The curvature of the energy in N for atoms coupled to cavities on a graph of six sites and 14 bonds

The bonds ⟨ij⟩ are 1–2, 1–3, 1–4, 1–5, 2–3, 2–4, 2–5, 2–6, 3–4, 3–5, 3–6, 4–5, 4–6, 5–6. N bosonic excitations hop by −Σ t(bᵢ†bⱼ + bⱼ†bᵢ). On sites 1 and 6 a two-level atom holds at most one, at energy δ, and elsewhere a cavity holds any number, at energy 0. With E(N) the lowest eigenvalue, is G = E(N + 1) + E(N − 1) − 2E(N) positive?
  (a) N = 3; t = 2 on 2–3, 2–4, 2–5, 3–4, 3–5, 4–5 and 1 elsewhere; δ = 1
  (b) N = 3; t = 1; δ = −6

Bounds are rounded outwards (lower ones down, upper ones up). Percentages come from the rounded numbers as printed.

(a) Take N = 2. Use the symmetric wavefunction ψ of the N positions, labelled by the sites' occupations. A hop from a site with n bosons then carries a factor n. No off-diagonal element is positive, so by Perron–Frobenius some ground state is nonnegative and has every symmetry. Up to the site permutations (2 3 4 5), (1 6) and (2 3), the amplitudes (with their weights) are ψ₁ on 110000 (16), ψ₂ on 100001 (2), ψ₃ on 020000 (4), ψ₄ on 011000 (12). The weight w counts the configurations that share an amplitude, times N!/Π nᵢ!. H is symmetric for the squared norm Σ wψ², and ⟨H⟩ = Σ wψ(Hψ)/Σ wψ². On the amplitudes, H acts as
  (Hψ)₁ = −5ψ₁ − ψ₂ − ψ₃ − 3ψ₄
  (Hψ)₂ = −8ψ₁ + 2ψ₂
  (Hψ)₃ = −4ψ₁ − 12ψ₄
  (Hψ)₄ = −4ψ₁ − 4ψ₃ − 8ψ₄
For any positive ψ, the lowest level is a weighted average of the entry-by-entry ratios Hψ/ψ, as the overlap of ψ with that nonnegative ground state shows. So the least ratio is a lower bound (Barta), while ⟨H⟩ is an upper bound. ψ = (11, 6, 23, 23) gives Hψ = (−153, −76, −320, −320), with ratios of about −13.91, −12.67, −13.91, −13.91. The least gives E(2) ≥ −320/23 ≥ −13.9131, and ⟨H⟩ = (−26928 − 912 − 29440 − 88320)/(1936 + 72 + 2116 + 6348) = −2600/187 ≤ −13.9037.

Take N = 3. The amplitudes (with their weights) are ψ₁ on 120000 (24), ψ₂ on 111000 (72), ψ₃ on 110001 (24), ψ₄ on 030000 (4), ψ₅ on 021000 (36), ψ₆ on 011100 (24). Now
  (Hψ)₁ = ψ₁ − 12ψ₂ − 2ψ₃ − ψ₄ − 3ψ₅
  (Hψ)₂ = −4ψ₁ − 7ψ₂ − 2ψ₃ − 2ψ₅ − 2ψ₆
  (Hψ)₃ = −2ψ₁ − 6ψ₂ − 4ψ₃
  (Hψ)₄ = −6ψ₁ − 18ψ₅
  (Hψ)₅ = −2ψ₁ − 4ψ₂ − 2ψ₄ − 8ψ₅ − 8ψ₆
  (Hψ)₆ = −6ψ₂ − 12ψ₅ − 6ψ₆
ψ = (16, 16, 8, 35, 35, 35) gives Hψ = (−332, −332, −160, −726, −726, −726), with ratios of about −20.75, −20.75, −20, −20.74, −20.74, −20.74. The least gives E(3) ≥ −83/4 = −20.75, and ⟨H⟩ = (−127488 − 382464 − 30720 − 101640 − 914760 − 609840)/(6144 + 18432 + 1536 + 4900 + 44100 + 29400) ≤ −20.7336.

Take N = 4. The amplitudes (with their weights) are ψ₁ on 130000 (32), ψ₂ on 121000 (288), ψ₃ on 120001 (48), ψ₄ on 111100 (192), ψ₅ on 111001 (144), ψ₆ on 040000 (4), ψ₇ on 031000 (48), ψ₈ on 022000 (36), ψ₉ on 021100 (144), ψ₁₀ on 011110 (24). Now
  (Hψ)₁ = ψ₁ − 18ψ₂ − 3ψ₃ − ψ₆ − 3ψ₇
  (Hψ)₂ = −2ψ₁ − 7ψ₂ − ψ₃ − 8ψ₄ − 2ψ₅ − ψ₇ − ψ₈ − 2ψ₉
  (Hψ)₃ = −2ψ₁ − 6ψ₂ + 2ψ₃ − 12ψ₅
  (Hψ)₄ = −12ψ₂ − 5ψ₄ − 3ψ₅ − 3ψ₉ − ψ₁₀
  (Hψ)₅ = −4ψ₂ − 4ψ₃ − 4ψ₄ − 6ψ₅
  (Hψ)₆ = −8ψ₁ − 24ψ₇
  (Hψ)₇ = −2ψ₁ − 6ψ₂ − 2ψ₆ − 4ψ₇ − 6ψ₈ − 12ψ₉
  (Hψ)₈ = −8ψ₂ − 8ψ₇ − 16ψ₉
  (Hψ)₉ = −4ψ₂ − 4ψ₄ − 4ψ₇ − 4ψ₈ − 12ψ₉ − 4ψ₁₀
  (Hψ)₁₀ = −8ψ₄ − 24ψ₉
ψ = (15, 15, 7, 15, 7, 34, 34, 34, 34, 34) gives Hψ = (−412, −412, −190, −412, −190, −936, −936, −936, −936, −936), with ratios of about −27.47, −27.47, −27.14, −27.47, −27.14, −27.53, −27.53, −27.53, −27.53, −27.53. The least gives E(4) ≥ −468/17 ≥ −27.5295, and ⟨H⟩ = (−197760 − 1779840 − 63840 − 1186560 − 191520 − 127296 − 1527552 − 1145664 − 4582656 − 763776)/(7200 + 64800 + 2352 + 43200 + 7056 + 4624 + 55488 + 41616 + 166464 + 27744) ≤ −27.5035.

Hence G ≥ −27.5295 − 13.9131 − 2·(−20.7336) = 0.0246 and G ≤ −27.5035 − 13.9037 − 2·(−20.75) = 0.0928, a range of 114% of the uncertified numerical value 0.0599. So G > 0, and at any chemical potential μ strictly between −6.8205 and −6.7959, E − μN is lower at N = 3 than at 2 or 4.

(b) Take N = 2. Up to the site permutations (2 3 4 5), (1 6) and (2 3), the amplitudes (with their weights) are ψ₁ on 110000 (16), ψ₂ on 100001 (2), ψ₃ on 020000 (4), ψ₄ on 011000 (12). Now
  (Hψ)₁ = −9ψ₁ − ψ₂ − ψ₃ − 3ψ₄
  (Hψ)₂ = −8ψ₁ − 12ψ₂
  (Hψ)₃ = −4ψ₁ − 6ψ₄
  (Hψ)₄ = −4ψ₁ − 2ψ₃ − 4ψ₄
ψ = (8, 27, 4, 4) gives Hψ = (−115, −388, −56, −56), with ratios of about −14.375, −14.37, −14, −14. The least gives E(2) ≥ −115/8 = −14.375, and ⟨H⟩ = (−14720 − 20952 − 896 − 2688)/(1024 + 1458 + 64 + 192) ≤ −14.3374.

Take N = 3. The amplitudes (with their weights) are ψ₁ on 120000 (24), ψ₂ on 111000 (72), ψ₃ on 110001 (24), ψ₄ on 030000 (4), ψ₅ on 021000 (36), ψ₆ on 011100 (24). Now
  (Hψ)₁ = −6ψ₁ − 6ψ₂ − 2ψ₃ − ψ₄ − 3ψ₅
  (Hψ)₂ = −2ψ₁ − 10ψ₂ − 2ψ₃ − 2ψ₅ − 2ψ₆
  (Hψ)₃ = −2ψ₁ − 6ψ₂ − 15ψ₃
  (Hψ)₄ = −6ψ₁ − 9ψ₅
  (Hψ)₅ = −2ψ₁ − 4ψ₂ − ψ₄ − 4ψ₅ − 4ψ₆
  (Hψ)₆ = −6ψ₂ − 6ψ₅ − 3ψ₆
ψ = (8, 8, 17, 5, 5, 5) gives Hψ = (−150, −150, −319, −93, −93, −93), with ratios of about −18.75, −18.75, −18.76, −18.6, −18.6, −18.6. The least gives E(3) ≥ −319/17 ≥ −18.7648, and ⟨H⟩ = (−28800 − 86400 − 130152 − 1860 − 16740 − 11160)/(1536 + 4608 + 6936 + 100 + 900 + 600) ≤ −18.7405.

Take N = 4. The amplitudes (with their weights) are ψ₁ on 130000 (32), ψ₂ on 121000 (288), ψ₃ on 120001 (48), ψ₄ on 111100 (192), ψ₅ on 111001 (144), ψ₆ on 040000 (4), ψ₇ on 031000 (48), ψ₈ on 022000 (36), ψ₉ on 021100 (144), ψ₁₀ on 011110 (24). Now
  (Hψ)₁ = −6ψ₁ − 9ψ₂ − 3ψ₃ − ψ₆ − 3ψ₇
  (Hψ)₂ = −ψ₁ − 10ψ₂ − ψ₃ − 4ψ₄ − 2ψ₅ − ψ₇ − ψ₈ − 2ψ₉
  (Hψ)₃ = −2ψ₁ − 6ψ₂ − 12ψ₃ − 6ψ₅
  (Hψ)₄ = −6ψ₂ − 9ψ₄ − 3ψ₅ − 3ψ₉ − ψ₁₀
  (Hψ)₅ = −4ψ₂ − 2ψ₃ − 4ψ₄ − 16ψ₅
  (Hψ)₆ = −8ψ₁ − 12ψ₇
  (Hψ)₇ = −2ψ₁ − 6ψ₂ − ψ₆ − 2ψ₇ − 3ψ₈ − 6ψ₉
  (Hψ)₈ = −8ψ₂ − 4ψ₇ − 8ψ₉
  (Hψ)₉ = −4ψ₂ − 4ψ₄ − 2ψ₇ − 2ψ₈ − 6ψ₉ − 2ψ₁₀
  (Hψ)₁₀ = −8ψ₄ − 12ψ₉
ψ = (19, 19, 31, 19, 31, 14, 14, 14, 14, 14) gives Hψ = (−434, −434, −710, −434, −710, −320, −320, −320, −320, −320), with ratios of about −22.84, −22.84, −22.90, −22.84, −22.90, −22.86, −22.86, −22.86, −22.86, −22.86. The least gives E(4) ≥ −710/31 ≥ −22.9033, and ⟨H⟩ = (−263872 − 2374848 − 1056480 − 1583232 − 3169440 − 17920 − 215040 − 161280 − 645120 − 107520)/(11552 + 103968 + 46128 + 69312 + 138384 + 784 + 9408 + 7056 + 28224 + 4704) ≤ −22.8707.

Hence G ≥ −22.9033 − 14.375 − 2·(−18.7405) = 0.2027 and G ≤ −22.8707 − 14.3374 − 2·(−18.7648) = 0.3215, a range of 44% of the numerical value 0.272. So G > 0, and at any chemical potential μ strictly between −4.3655 and −4.1628, E − μN is lower at N = 3 than at 2 or 4.